Raising a lower bound with batches of operators: one C–H σ bond and one C–O π bond of performic acid with its O1–C bond stretched to 1.40 Å

Performic acid (CH₂O₃, SMILES O=COO, with its heavy atoms numbered from the left), with its O1–C bond stretched from 1.20 to 1.40 Å. Bond lengths in Å: C–H5 1.10. We keep 4 electrons in 4 atom-centred combinations of RHF/cc-pVDZ orbitals, and freeze the other 28. They are 1 = sp(C→H5), 2 = s(H5), 3 = p(O1), 4 = p(C).

Let a_p and b_p remove an up and a down electron from orbital p, and E_pq = a_p†a_q + b_p†b_q. Then H = Σ h_pq E_pq + ½ Σ (pq|rs) (E_pq E_rs − δ_qr E_ps) is defined by these rounded integrals, with h_pq = h_qp and (pq|rs) = (qp|rs) = (rs|pq). Any others are set to zero. That can drop small repulsion integrals, apart from their mean field, which we add to h. With that and the rounding, this H is only a model of the active space. Energies are in millihartree.
h11 = −1899, h22 = −1478, h33 = −1642, h44 = −1581, h12 = −436, h34 = −110
(11|11) = 846, (11|22) = 509, (11|33) = 316, (11|44) = 604, (22|22) = 787, (22|33) = 230, (22|44) = 367, (33|33) = 772, (33|44) = 332, (44|44) = 592
(12|12) = 16, (14|14) = 70, (24|24) = 4, (34|34) = 6
(11|12) = 11, (11|34) = −14, (22|12) = 29, (22|34) = −6, (33|12) = −10, (33|34) = −3, (44|12) = −8, (44|34) = −8
(13|14) = −6, (14|24) = 3

E₀ is the lowest energy of this finite-basis H for 4 electrons with total spin 0. ⟨H⟩ is linear in the moments γ_pq = ⟨E_pq⟩ and Γ(pq|rs) = ⟨E_pq E_rs⟩ − δ_qr γ_ps, the spin-free one- and two-electron reduced density matrices (RDMs). As H is real, we can take the state to be real, with γ_pq = γ_qp and Γ(pq|rs) = Γ(rs|pq) = Γ(qp|sr). Minimizing ⟨H⟩ over all values of the moments that meet a chosen set of necessary conditions is a semidefinite program, and gives a lower bound (the variational 2-RDM method, or bootstrap).

Our operators are the excitations E_pq, the triplet excitations M_pq = √6 b_p†a_q, the singlet pairs S_pq = b_q a_p + b_p a_q, the triplet pairs T_pq = √6 a_q a_p, the hole pairs S† and T†, and c_p = √2 a_p and c†. The square roots only clear fractions. Averaging a state over all directions of its spin leaves γ and Γ unchanged, so we always do so, for trial states too. Then γ and Γ determine the averages of our operators' products.

The N-representability conditions that we impose are:
- Sum rules, two for the number of electrons and one for the total spin: Σ γ_pp = 4, Σ_r Γ(pq|rr) = 3γ_pq and Σ_r Γ(pr|rq) = 0.
- Box bounds: 0 ≤ γ_pp ≤ 2, 0 ≤ Γ(pp|qq) ≤ 4, and any other γ is within ±1 and Γ within ±2.
- ⟨A†A⟩ ≥ 0 for each single operator A above.
- The square O†O has ⟨O†O⟩ ≥ 0 for every real combination O of the operators in a chosen basis, so that their moment matrix ⟨A†B⟩ is positive semidefinite. It has a block for each type of operator, and the constant 1 counts as type E. Complete blocks give the P (S, T), Q (S†, T†) and G (E, M) conditions.

This H is small enough to diagonalize, so we do that first. To make a trial state, we take the main kets of the exact lowest state, and optimize and round their amplitudes. This trial state, which we don't normalize, gives an upper bound. In its kets, pq creates the singlet pair a_p†b_q† + a_q†b_p†, and pp creates a_p†b_p†.
ψ = 100|11 33⟩ + 95|12 33⟩ + 71|12 34⟩ + 67|11 34⟩ + 63|22 33⟩ + 50|22 34⟩ + 20|12 44⟩ + 18|11 44⟩ + 15|22 44⟩ − 6|33 44⟩ + 4|14 23⟩
Its energy is U ≈ −5215.111, and its correlation energy, counted from the determinant of its most occupied natural orbitals, is 37. The orbitals hold 1.15, 0.85, 1.46 and 0.54 electrons. By the gap we mean U minus the lower bound, and by a gain or loss a rise or fall of the lower bound. We also solve with complete blocks beforehand, and use that bound and E₀ to judge our progress and decide when to stop.

We start with these operators in the basis:
Complete blocks: M
The bound is then −5259.4.

For a large molecule, one solve for each operator is too slow, so here we add batches of up to 4. A candidate is an operator or small group that would give its block a negative eigenvalue at the minimizer, and its square is that of the lowest eigenvector. In each round we shortlist up to 80 candidates, by cheap estimates that use ψ. Choices are made before rounding, and ties or very near ties are broken arbitrarily. Gains, losses and computed bounds follow from the rounded gaps, so a very small gain or loss shows as zero. Moments, matrix entries, weights and other diagnostics are each rounded from unrounded values, so they can disagree in the last digits, or show as zero when small. Numbers are computed in floating point unless they are called proved. Proved bounds are rounded outwards, and the windows between them come from the printed numbers, as do percentages. By the minimizer we mean the optimal moments, taken near their analytic centre if they aren't unique.

If a square averages to −v at the minimizer, forcing it up to zero should raise the bound by about kv²/2, where k is its stiffness. A new operator often gains more than that, since it allows other squares too. One extra solve gives the stiffness of every square: 1/k = gᵀ(∇²Φ)⁻¹g, where g is the gradient of that average with respect to the independent moments, and Φ = −μ Σ log det is the interior-point solver's barrier, summed over the blocks and scalar inequalities, at the central path's point with μ = gap/200.

Candidates can overlap, if they push the minimizer the same way. With C_ij = g_iᵀ(∇²Φ)⁻¹g_j, the overlap of two is C_ij/√(C_ii C_jj), and a batch's joint estimate is the maximum of w·v − wᵀCw/2 over weights w ≥ 0. We fill batches in several ways: by violation per operator, by estimate per operator, by whatever adds most to the joint estimate per operator, and by estimate within each of the two most promising blocks, if that gives a full batch that is new. To offset the factors √6, we divide the violations in blocks M, T and T† by 3 before comparing them. We then solve again for each batch and keep the best. The gains of single candidates and pairs are shown only for comparison, and the pairs are mostly those with the lowest and highest overlaps.

The dual solution is a certificate: it writes ⟨H⟩ as the bound plus nonnegative terms, such as weighted squares. A term's slack is its value in ψ, so the slacks add up to the gap and show where the bound, or ψ, falls short. In a tight certificate, an operator's square can therefore have a large weight only if the operator nearly annihilates ψ. A certificate's split into squares isn't unique, so squares that we quote in different places can come from different splits.

Round 1. The gap is 44.3.
Terms with most slack, taking at most one from each block: the square of M12 − 0.85 M21 + 0.65 M22 − 0.51 M11 + … with weight 48 has 14; the square of S33† with weight 77 has 6.
The off-diagonal moments that lower the minimizer's energy most, relative to ψ, are γ34 = 0.867 (0.833 in ψ; coefficient −220 in ⟨H⟩, counting every term with this moment), Γ(14|14) = −0.048 (−0.018 in ψ; coefficient 70 in ⟨H⟩), Γ(12|22) = 0.362 (0.397 in ψ; coefficient 58 in ⟨H⟩) and Γ(12|12) = 0.28 (0.40 in ψ; coefficient 16 in ⟨H⟩).
The candidates in any of the batches:
add | lowest eigenvector of the enlarged matrix | eigenvalue −v | eigenvector's square in ψ | k | kv²/2 | gain
S11, S22 | 0.8 S22 − 0.5 S11 | −0.11 | 0.005 | 2800 | 17 | 12.7
S33, S34 | 0.7 S34 − 0.7 S33 | −0.077 | 0.056 | 3100 | 9.2 | 5.1
S11†, S22† | 0.8 S11† − 0.5 S22† | −0.11 | 0.007 | 1500 | 9.1 | 7.3
S12†, S22† | 0.8 S22† + 0.6 S12† | −0.085 | 0.045 | 3300 | 12 | 13.0
S33†, S44† | S33† − 0.3 S44† | −0.11 | 0.009 | 3500 | 21 | 16.0
Some pairs of them:
one | other | overlap | gain from both
S11, S22 | S33, S34 | 0.55 | 19.9
S11, S22 | S12†, S22† | 0.88 | 15.2
S11, S22 | S33†, S44† | 0.87 | 20.6
S33, S34 | S33†, S44† | 0.62 | 16.7
The batches:
filled by | candidates | sum of estimates | joint estimate | gain
most violated | S33†, S44†; S11, S22 | 38 | 21 | 20.6
highest estimates | S33†, S44†; S11, S22 | 38 | 21 | 20.6
best joint estimate | S33†, S44†; S11†, S22† | 30.1 | 21 | 22.6
block S† only | S33†, S44†; S12†, S22† | 33 | 21 | 22.7
block S only | S11, S22; S33, S34 | 26.2 | 17 | 19.9
We keep S12†, S22†, S33† and S44†. To see why S33† and S44† go together, note that S33†|12 44⟩ = S44†|12 33⟩. These kets have amplitudes 20 and 95 in ψ, so they cancel in S33† − 0.21 S44†. Its square averages to 0.00073 in ψ, against 0.081 for S33† alone. The new certificate has S44† in the square of S33† − 0.21 S44† − 0.08 S22† − 0.07 S12†, with weight 137.

Round 2. The gap is 21.64.
Slack in each block or other part of the certificate, leaving out any that rounds to zero: single operators 0.1, M 19.3, S† 2.2.
Terms with most slack: the square of M32 + 0.99 M13 − 0.96 M31 + 0.77 M23 + … with weight 22 has 6; the square of S22† + 0.91 S12† + 0.04 S44† + … with weight 144 has 2.1.
Off the diagonal, the energy is lowered most by Γ(22|34) = 0.83 (0.71 in ψ; coefficient −12 in ⟨H⟩), Γ(14|14) = −0.036 (−0.018 in ψ; coefficient 70 in ⟨H⟩), Γ(13|41) = −0.41 (−0.49 in ψ; coefficient −12 in ⟨H⟩) and Γ(12|22) = 0.381 (0.397 in ψ; coefficient 58 in ⟨H⟩).
The candidates in any of the batches:
add | eigenvector | −v | in ψ | k | kv²/2 | gain
E11, E33, E34 | 0.7 E33 − 0.5 E34 − 0.5 E11 | −0.14 | 0.091 | 660 | 6.5 | 6.97
S11† | 0.7 S11† − 0.6 S33† + 0.4 S12† + 0.2 S44† + … | −0.0088 | 0.0052 | 12000 | 0.46 | 0.71
T12†, T34† | 0.7 T34† − 0.7 T12† | −0.020 | 0.0008 | 1900 | 0.38 | 0.53
T13†, T23† | 0.8 T23† + 0.6 T13† | −0.017 | 0.10 | 810 | 0.12 | 0.12
Some pairs of them:
one | other | overlap | gain from both
E11, E33, E34 | T13†, T23† | 0.67 | 6.97
S11† | T12†, T34† | 0.30 | 0.73
S11† | T13†, T23† | −0.12 | 0.96
The batches:
filled by | candidates | sum of estimates | joint estimate | gain
most violated | E11, E33, E34; S11† | 6.96 | 7.0 | 7.52
highest estimates | E11, E33, E34; S11† | 6.96 | 7.0 | 7.52
best joint estimate | E11, E33, E34; S11† | 6.96 | 7.0 | 7.52
block T† only | T12†, T34†; T13†, T23† | 0.50 | 0.52 | 0.64
We keep E11, E33, E34 and S11†. The operator E33 − 1.7 E34 takes an electron from the antibonding combination of p(O1) and p(C), φ3 − 1.7φ4 (where φ_p is orbital p), which holds only 0.05 electrons. So its square averages to only 0.24 in ψ, against 2.4 for E33 alone. The new certificate has E33 in the square of E33 − 0.93 E34 − 0.52 E11, with weight 47, and its cross terms with E33 supply −87 of the coefficient −220 of γ34 in ⟨H⟩.

Round 3. The gap is 14.12.
The candidates in any of the batches:
add | eigenvector | −v | in ψ | k | kv²/2 | gain
1 | 0.7 E33 − 0.6 E34 − 0.2 E11 − 0.3 | −0.013 | 0.026 | 45000 | 3.8 | 1.88
E12 | 0.7 E11 − 0.5 E33 − 0.4 E12 + 0.4 E34 | −0.030 | 0.028 | 11000 | 5.0 | 3.34
E21 | 0.7 E33 − 0.5 E34 − 0.4 E11 − 0.2 E21 | −0.022 | 0.029 | 8400 | 2.0 | 2.04
E22 | 0.7 E33 − 0.6 E34 − 0.4 E11 − 0.1 E22 | −0.013 | 0.025 | 39000 | 3.3 | 1.87
E44 | 0.7 E33 − 0.7 E34 − 0.3 E11 − 0.2 E44 | −0.019 | 0.034 | 15000 | 2.7 | 1.76
S34† | 0.6 S34† + 0.6 S11† + 0.4 S44† + 0.3 S33† + … | −0.023 | 0.0057 | 3200 | 0.85 | 1.73
Some pairs of them:
one | other | overlap | gain from both
1 | E22 | 0.91 | 2.23
1 | E44 | 0.93 | 2.23
E21 | S34† | −0.18 | 4.20
The batches:
filled by | candidates | sum of estimates | joint estimate | gain
most violated | E12; S34†; E21; E44 | 10.55 | 7.3 | 7.50
highest estimates | E12; 1; E22; E44 | 14.8 | 8.8 | 5.28
best joint estimate | E12; E22; S34†; 1 | 12.95 | 10 | 6.37
We keep E12, E21, E44 and S34†.

Round 4. The gap is 6.62.
Slack by part: single operators 0.1, E 1.1, M 4.6, S† 0.8.
Terms with most slack: the square of M41 − 0.87 M42 + 0.46 M32 + 0.46 M13 + … with weight 19 has 2.2; the square of E11 − 0.62 E33 − 0.5 E12 − 0.32 E44 + … with weight 175 has 1.1.
Off the diagonal, the energy is lowered most by Γ(14|14) = −0.045 (−0.018 in ψ; coefficient 70 in ⟨H⟩), Γ(14|41) = −0.348 (−0.325 in ψ; coefficient 70 in ⟨H⟩), Γ(13|14) = 0.038 (0.012 in ψ; coefficient −12 in ⟨H⟩) and Γ(12|12) = 0.385 (0.399 in ψ; coefficient 16 in ⟨H⟩).
The candidates in any of the batches:
add | eigenvector | −v | in ψ | k | kv²/2 | gain
1 | 0.4 E44 + 0.4 E33 + 0.1 E11 − 0.8 + … | −0.0011 | 0.00030 | 880000 | 0.53 | 2.18
E22 | 0.8 E22 − 0.4 E44 − 0.3 E21 + 0.3 E12 + … | −0.014 | 0.0044 | 14000 | 1.4 | 2.18
E43 | 0.6 E33 − 0.5 E34 − 0.4 E11 + 0.1 E43 + … | −0.0056 | 0.0036 | 43000 | 0.67 | 0.64
S12, S22 | 0.8 S22 − 0.6 S12 | −0.016 | 0.0015 | 6000 | 0.77 | 0.80
S34, S44 | S44 − 0.3 S34 | −0.0056 | 0.0023 | 3400 | 0.05 | 0.05
T12, T34 | T12 − 0.1 T34 | −0.000071 | 0.00090 | 7600 | <0.01 | 0.00
Some pairs of them:
one | other | overlap | gain from both
1 | E22 | 0.89 | 2.18
1 | E43 | −0.44 | 2.29
E22 | S12, S22 | 0.90 | 2.18
The batches:
filled by | candidates | sum of estimates | joint estimate | gain
most violated | E22; S12, S22; E43 | 2.84 | 2.4 | 2.29
highest estimates | E22; E43; 1 | 2.60 | 2.4 | 2.29
best joint estimate | E22; E43; T12, T34 | 2.07 | 2.7 | 2.30
block S only | S12, S22; S34, S44 | 0.82 | 0.75 | 1.21
We keep E22, E43, T12 and T34.

Round 5. The gap is 4.32.
Slack by part: E 0.78, M 2.69, S† 0.65, T 0.20.
The candidates in any of the batches:
add | eigenvector | −v | in ψ | k | kv²/2 | gain
S11, S12, S34, S44 | 0.7 S44 + 0.5 S11 − 0.5 S12 − 0.2 S34 | −0.040 | 0.0015 | 2900 | 2.3 | 0.76
The batches:
filled by | candidates | sum of estimates | joint estimate | gain
most violated | S11, S12, S34, S44 | 2.3 | 2.3 | 0.76
highest estimates | S11, S12, S34, S44 | 2.3 | 2.3 | 0.76
best joint estimate | S11, S12, S34, S44 | 2.3 | 2.3 | 0.76
We keep S11, S12, S34 and S44. The operator S11 − 1.2 S12 takes an electron from the antibonding combination of sp(C→H5) and s(H5), φ1 − 1.2φ2, which holds only 0.016 electrons. So its square averages to only 0.044 in ψ, against 1.2 for S11 alone. The new certificate has S11 in the square of S44 + 0.77 S11 − 0.69 S12 − 0.29 S34, with weight 10, and its cross terms with S11 supply 31 of the coefficient 70 of Γ(14|14) in ⟨H⟩.

Round 6. The gap is 3.56.
Terms with most slack: the square of M34 + 0.81 M44 + 0.54 M11 − 0.39 M43 + … with weight 68 has 0.6; the square of S12† + 0.85 S11† + 0.41 S22† + 0.09 S33† + … with weight 94 has 0.5; the square of E22 − 0.65 E33 − 0.41 E44 + 0.4 E12 + … with weight 162 has 0.5.
Off the diagonal, the energy is lowered most by Γ(14|41) = −0.37 (−0.32 in ψ; coefficient 70 in ⟨H⟩), Γ(14|14) = −0.041 (−0.018 in ψ; coefficient 70 in ⟨H⟩) and Γ(13|14) = 0.033 (0.012 in ψ; coefficient −12 in ⟨H⟩).
The candidates in any of the batches:
add | eigenvector | −v | in ψ | k | kv²/2 | gain
E32, E41, E42 | 0.7 E32 + 0.7 E41 − 0.4 E42 | −0.023 | 0.010 | 5900 | 1.6 | 1.21
S22 | 0.7 S44 − 0.6 S22 + 0.3 S11 − 0.2 S34 + … | −0.0091 | 0.0014 | 1400 | 0.06 | 0.05
Some pairs of them:
one | other | overlap | gain from both
E32, E41, E42 | S22 | 0.06 | 1.31
The batches:
filled by | candidates | sum of estimates | joint estimate | gain
most violated | S22; E32, E41, E42 | 1.66 | 1.6 | 1.31
highest estimates | E32, E41, E42; S22 | 1.66 | 1.6 | 1.31
best joint estimate | E32, E41, E42; S22 | 1.66 | 1.6 | 1.31
We keep E32, E41, E42 and S22. The operator E41 − 1.2 E42 takes an electron from the antibonding combination of sp(C→H5) and s(H5), φ1 − 1.2φ2, which holds only 0.016 electrons. So its square averages to only 0.033 in ψ, against 0.83 for E41 alone. The new certificate has E41 in the square of E41 + 0.86 E32 − 0.66 E42, with weight 48.

Round 7. The gap is 2.249.
Off the diagonal, the energy is lowered most by Γ(14|41) = −0.344 (−0.325 in ψ; coefficient 70 in ⟨H⟩), Γ(14|14) = −0.025 (−0.018 in ψ; coefficient 70 in ⟨H⟩) and Γ(13|14) = 0.020 (0.012 in ψ; coefficient −12 in ⟨H⟩).
The candidates in any of the batches:
add | eigenvector | −v | in ψ | k | kv²/2 | gain
E13, E23, E24, E31 | 0.5 E23 − 0.5 E41 + 0.4 E13 + 0.3 E42 + … | −0.0063 | 0.0050 | 17000 | 0.34 | 0.357
E14, E23 | 0.6 E41 + 0.6 E32 − 0.4 E42 − 0.3 E14 + … | −0.0018 | 0.0085 | 9100 | 0.015 | 0.041
E31 | 0.8 E41 − 0.5 E42 + 0.3 E31 + 0.2 E32 | −0.0017 | 0.0074 | 43000 | 0.062 | 0.094
S33 | 0.6 S34 − 0.5 S22 + 0.5 S12 − 0.4 S33 + … | −0.0050 | 0.0013 | 380 | 0.005 | 0.043
S13†, S14†, S23†, S24† | 0.6 S23† + 0.6 S13† + 0.4 S14† + 0.3 S24† | −0.0017 | 0.00092 | 68000 | 0.10 | 0.084
Some pairs of them:
one | other | overlap | gain from both
E14, E23 | S33 | −0.78 | 0.139
E14, E23 | S13†, S14†, S23†, S24† | −0.54 | 0.148
E31 | S13†, S14†, S23†, S24† | 0.16 | 0.156
S33 | S13†, S14†, S23†, S24† | 0.25 | 0.146
The batches:
filled by | candidates | sum of estimates | joint estimate | gain
most violated | S33; E31; E14, E23 | 0.082 | 0.16 | 0.227
highest estimates | E13, E23, E24, E31 | 0.34 | 0.33 | 0.357
best joint estimate | E13, E23, E24, E31 | 0.34 | 0.33 | 0.357
block S† only | S13†, S14†, S23†, S24† | 0.10 | 0.10 | 0.084
We keep E13, E23, E24 and E31. The operator E23 + 1.2 E13 puts an electron into the bonding combination of s(H5) and sp(C→H5), φ2 + 1.2φ1, which already holds 1.98 electrons. So its square averages to only 0.036 in ψ, against 0.83 for E23 alone. The new certificate has E23 in the square of E23 − 0.95 E41 + 0.78 E13 − 0.53 E24 + …, with weight 36, and its cross terms with E23 supply −38 of the coefficient −220 of γ34 in ⟨H⟩.

With 28 operators added, the bound is −5217.003 and the gap is 1.892. We stop here, because little is left to gain in this way.

To judge what completing one block would gain, we can add up kv²/2 over the negative eigenvectors that it would have at the last minimizer:
block | lowest eigenvalue | Σ kv²/2 | gain
E | −0.0012 | 0.022 | 0.045
S | −0.0027 | 0.12 | 0.138
S† | −0.0028 | 0.16 | 0.098
T | 0 | 0 | 0.000
T† | 0 | 0 | 0.000
Completing every block, which gives all of P, Q and G, would leave a gap of 1.695. Adding the T1 and T2 conditions as well, ⟨O†O + OO†⟩ ≥ 0 for every cubic O, would leave 0.020.

The sum-of-squares certificate for the conditions that we chose, rounded to rational numbers and verified in exact arithmetic, proves E₀ ≥ −5217.003. These are some of its main squares:
weight | operator | slack
166 | E22 + 0.72 E12 − 0.52 E21 − 0.47 E11 + … | 0.15
122 | S12† + 0.74 S11† + 0.49 S22† + 0.1 S33† + … | 0.04
84 | E11 − 0.96 E33 + 0.67 E34 − 0.53 E12 + … | 0.21
36 | E23 − 0.95 E41 + 0.78 E13 + 0.57 E42 + … | 0.59
32 | S12 − 0.92 S22 − 0.39 S11 − 0.37 S44 + … | 0.10
24 | M11 + 0.86 M21 − 0.78 M44 + 0.54 M43 + … | 0.20
The operator E22 − 0.9 E21 takes an electron from the antibonding combination of s(H5) and sp(C→H5), φ2 − 0.9φ1, which holds only 0.017 electrons. So its square averages to only 0.055 in ψ, against 1.1 for E22 alone.

With the trial state, we have proved −5217.003 ≤ E₀ ≤ −5215.110, a window of 1.893, or 5.1% of ψ's correlation energy. Our earlier diagonalization gave E₀ ≈ −5215.131, so the lower bound is off by 1.872 and the upper by 0.021.